Ground-state positivity for three Pauli strings on four qubits

Each site has a spin ½ with Pauli matrices X, Y, Z, and a string is a product of these. Without a trial state, bound ⟨O⟩ from below in every ground state, for
  (a) H = −X₁ − Z₁X₃ + Y₂Y₄
    O = X₁
  (b) H = 3X₁ + Z₁X₃ + 2Y₂Y₄
    O = −X₁

Lower bounds are rounded down. Percentages come from the rounded numbers as printed.

(a) No operator A can lower a ground state's energy E₀, so ⟨A†[H, A]⟩ = ⟨A†(H − E₀)A⟩ ≥ 0. Write Re for the Hermitian part. A commutator with H has mean 0 in any eigenstate. Take
  A₁ = 5Y₁ + 7iZ₁
    [H, A₁] = −10iZ₁ − 14Y₁ + 10iX₁X₃
    Re(A₁†[H, A₁]) = −140 + 148X₁ + 50Z₁X₃
  i[H, Y₁X₃]/2 = Z₁X₃ − X₁, whose mean is 0
Let W = Re(A₁†[H, A₁]) − 50(i[H, Y₁X₃]/2), and compare it with O term by term:
operator | coefficient in W | in 198·O
X₁ | 148 − 50·(−1) = 198 | 198
Z₁X₃ | 50 − 50 = 0 | 0
1 | −140 | 0
So 198·O = W + 140. As ⟨W⟩ ≥ 0, ⟨O⟩ ≥ 70/99 ≥ 0.7070.

Numerically (uncertified) the least mean is 0.7071, of which the bound proves over 99%.

(b) Take
  A₁ = Z₁ + iY₁
    [H, A₁] = −6iY₁ − 6Z₁ + 2X₁X₃
    Re(A₁†[H, A₁]) = −12 − 12X₁ − 2Z₁X₃
  i[H, Y₁X₃]/2 = −3Z₁X₃ + X₁, whose mean is 0
Let W = 57Re(A₁†[H, A₁]) − 38(i[H, Y₁X₃]/2):
operator | in W | in 722·O
X₁ | 57·(−12) − 38 = −722 | −722
Z₁X₃ | 57·(−2) − 38·(−3) = 0 | 0
1 | 57·(−12) = −684 | 0
So 722·O = W + 684. Thus ⟨O⟩ ≥ 18/19 ≥ 0.9473.

Numerically the least mean is 0.949, of which the bound proves over 99%.